A quantum Hall bilayer at total filling 1/2 of a Landau level that is 90% n = 1 and 10% n = 0, with bare Coulomb repulsion

Spin-polarized electrons, half in each of two infinite planes, are confined to a Landau level that is 90% n = 1 and 10% n = 0, at total filling ν = 1/2, with no tunnelling. Lengths are in magnetic lengths ℓ, and energies in e²/ℓ. The pair potential is v(r) = 1/r, with transform v̂(k) = 2π/k. The level's form factor is F = 1 − (9/20)x, with x = k². Between the layers it is v_o = v(√(r² + d²)), for separations d = 0.3, 0.8 and 3. We bound ε, the least interaction energy per particle less the uniform mean field, in this projected model.

Bounds are rounded outwards: lower ones and their terms down, and upper ones (the trial states' energies) up. Gaps and percentages come from the printed numbers.

A particle has on average aₘ ≥ 0 partners of relative angular momentum m in its own layer, and bₘ ≥ 0 in the other. The guiding centres Rⱼ have three nonnegative structure factors s = ⟨|Σⱼσⱼ exp(ik·Rⱼ)|²⟩/N, averaged over angles. In s₊, σ = 1 and the mean density's peak is removed; in s₋, σ = ±1 by layer; and in sₓ, σ flips the layer. With [f] = ∫s f exp(−x/2) dx, x = k² and Laguerre's Lₘ(x),

aₘ = 1/2 − 2(−1)ᵐ + ([Lₘ]₊ + [Lₘ]₋)/2, bₘ = 1/2 + ([Lₘ]₊ − [Lₘ]₋)/2, [Lₘ]ₓ = (−1)ᵐ(2 − bₘ).

The last relation holds because swapping a pair's labels is, by the statistics, swapping its positions. Likewise aₘ = 0 for even m. With U_± = F²(v̂ ± v̂_o)/(8π), ε = ε₀ + ([U₊]₊ + [U₋]₋)/2, where ε₀ = −½∫(U₊ + U₋) exp(−x/2) dx = −0.44336, rounded down. Since s ≥ 0, any W ≤ U has [W] ≤ [U], and any Y ≥ 0 has [Y] ≥ 0. A certificate is a W whose moment the constraints bound from below. Interval arithmetic proves each inequality for all x > 0.

d = 0.3.
W₊ = 0.05995L₀ + 0.00765L₁ + 0.053L₂ + 0.0065L₃ = 0.1271 − 0.13315x + 0.0725x²/2 − 0.0065x³/6 ≤ U₊
W₋ = (1/32)L₀ + 0.00775L₁ + 0.0226L₂ + 0.0018L₃ = 0.0634 − 0.05835x + 0.028x²/2 − 0.0018x³/6 ≤ U₋
Y = 0.0002L₀ − 0.0001L₁ + 0.0001L₂ − 0.0001L₃ = 0.0001 + 0.0002x − 0.0002x²/2 + 0.0001x³/6 ≥ 0

x | 0.5 | 1 | 1.7 | 2.5 | 4 | 6.9 | 10.8 | 15
U₊ | 0.3841 | 0.1316 | 0.0177 | 0.0040 | 0.1239 | 0.6135 | 1.556 | 2.802
W₊ | 0.0695 | 0.0291 | 0.0002 | 0.0039 | 0.1052 | 0.5783 | 1.553 | 2.630
U₋ | 0.0406 | 0.0196 | 0.0034 | 0.0009 | 0.0361 | 0.2299 | 0.7106 | 1.466
W₋ | 0.0377 | 0.0188 | 0.0032 | 0.0003 | 0.0348 | 0.2288 | 0.6883 | 1.326
Y | 0.0002 | 0.0002 | 0.0002 | 0.0002 | 0.0004 | 0.0022 | 0.0116 | 0.0369

So [W₊]₊ + [W₋]₋ − [Y]ₓ = 0.2852 − 0.2542ν + 0.0289b₀ + 0.0154a₁ + 0.0305b₂ + 0.0083a₃ + 0.0048b₃, and ε ≥ −0.4434 + 0.0790 = −0.3644.

d = 0.8.
W₊ = 0.0665L₀ + 0.018L₁ + 0.0455L₂ + 0.006L₃ = 0.136 − 0.127x + 0.0635x²/2 − 0.006x³/6 ≤ U₊
W₋ = 0.0595L₀ + 0.018L₁ + 0.0395L₂ + 0.006L₃ = 0.123 − 0.115x + 0.0575x²/2 − 0.006x³/6 ≤ U₋

x | 0.5 | 1 | 1.8 | 2.2 | 4 | 7 | 10.1 | 15
U₊ | 0.3330 | 0.1096 | 0.0090 | 0.00002 | 0.0962 | 0.4894 | 1.066 | 2.230
W₊ | 0.0803 | 0.0398 | 0.0044 | −0.0004 | 0.0720 | 0.4598 | 1.062 | 2.000
U₋ | 0.0917 | 0.0416 | 0.0044 | 0.00001 | 0.0638 | 0.3842 | 0.9108 | 2.038
W₋ | 0.0726 | 0.0358 | 0.0033 | −0.0015 | 0.0590 | 0.3838 | 0.8640 | 1.492

So [W₊]₊ + [W₋]₋ = 0.326 − 0.272ν + 0.007b₀ + 0.036a₁ + 0.006b₂ + 0.012a₃, and ε ≥ −0.44336 + 0.09500 = −0.34836.

d = 3.
W₊ = 0.074L₀ + 0.024L₁ + 0.046L₂ + 0.0075L₃ = 0.1515 − 0.1385x + 0.0685x²/2 − 0.0075x³/6 ≤ U₊
W₋ = W₊ ≤ U₋

x | 0.5 | 1 | 2 | 4 | 8 | 15
U₊ | 0.2378 | 0.0794 | 0.0018 | 0.0802 | 0.5976 | 2.134
W₊ | 0.0907 | 0.0460 | 0.0015 | 0.0655 | 0.5955 | 1.562
U₋ | 0.1869 | 0.0719 | 0.0017 | 0.0798 | 0.5974 | 2.134

So [W₊]₊ + [W₋]₋ = 0.354 − 0.303ν + 0.048a₁ + 0.015a₃, and ε ≥ −0.44336 + 0.10125 = −0.34211.

Upper bounds come from Hartree–Fock states. In a coherent one every electron is in the layers' even superposition, and in a staggered one each layer has its own shifted copy of the pattern.

State | d = 0.3 | d = 0.8 | d = 3
coherent uniform occupation | −0.198 | −0.1773 | −0.1445
coherent stripes | −0.314 (period 4.8) | −0.2870 (period 4.8) | −0.2336 (period 4.8)
coherent triangular Wigner crystal | −0.316 | −0.2889 | −0.2358
coherent triangular crystal of 2-particle bubbles | −0.320 | −0.2923 | −0.2380
coherent triangular crystal of 3-particle bubbles | −0.311 | −0.2854 | −0.2332
staggered stripes | −0.306 (period 9.4) | −0.2797 (period 6.4) | −0.2752 (period 5.1)
staggered triangular Wigner crystal | −0.307 | −0.3073 | −0.3072
staggered square Wigner crystal | −0.307 | −0.3062 | −0.3043
staggered square crystal of 2-particle bubbles | −0.309 | −0.2919 | −0.2644

Optimized lower bounds follow, first from the pair constraints up to a given m, and last with one group of them left out.

Constraints | d = 0.3 | d = 0.8 | d = 3 | Time
s ≥ 0 alone | −0.444 | −0.4434 | −0.4434 | –
m ≤ 1 | −0.444 | −0.4434 | −0.4434 | 0.08 s
m ≤ 3 | −0.364 | −0.3471 | −0.3415 | 0.1 s
m ≤ 5 | −0.363 | −0.3451 | −0.3362 | 0.1 s
m ≤ 7 | −0.363 | −0.3448 | −0.3362 | 0.2 s
m ≤ 11 | −0.363 | −0.3441 | −0.3357 | 0.3 s
m ≤ 15 | −0.363 | −0.3440 | −0.3353 | 0.4 s
m ≤ 19 | −0.363 | −0.3440 | −0.3352 | 0.5 s
m ≤ 19 without the statistics' zeros | −0.363 | −0.3444 | −0.3357 | –
m ≤ 18 without aₘ ≥ 0 | −0.367 | −0.3542 | −0.3506 | –
m ≤ 19 without bₘ ≥ 0 | −0.385 | −0.3497 | −0.3353 | –
m ≤ 19 without sₓ ≥ 0 | −0.363 | −0.3440 | −0.3352 | –

With gaps relative to the best trial energy:
At d = 0.3, −0.363 ≤ ε ≤ −0.320 (13%).
At d = 0.8, −0.3440 ≤ ε ≤ −0.3073 (12%).
At d = 3, −0.3352 ≤ ε ≤ −0.3072 (9.1%).

The first amplitudes at the relaxations' optima are uncertified, and 0 means under 0.0005.

m | 0 | 1 | 2 | 3 | 4 | 5 | 6 | 7
pseudopotential Vₘ in a layer | 0.622 | 0.441 | 0.433 | 0.310 | 0.261 | 0.231 | 0.209 | 0.193
d = 0.3, Vₘ across | 0.554 | 0.422 | 0.384 | 0.305 | 0.259 | 0.230 | 0.208 | 0.192
d = 0.3, aₘ | 0 | 0 | 0 | 0 | 0 | 2.73 | 0 | 0
d = 0.3, bₘ | 0 | 1.09 | 0 | 0 | 2.11 | 1.77 | 0 | 0
d = 0.8, Vₘ across | 0.465 | 0.380 | 0.334 | 0.285 | 0.250 | 0.224 | 0.205 | 0.189
d = 0.8, aₘ | 0 | 0 | 0 | 0 | 0 | 1.18 | 0 | 4.15
d = 0.8, bₘ | 0 | 1.22 | 0 | 0 | 2.33 | 1.03 | 0 | 0
d = 3, Vₘ across | 0.258 | 0.237 | 0.219 | 0.203 | 0.190 | 0.179 | 0.170 | 0.161
d = 3, aₘ | 0 | 0 | 0 | 0 | 0 | 0.60 | 0 | 5.27
d = 3, bₘ | 0 | 1.52 | 0 | 0 | 1.39 | 1.05 | 0.14 | 0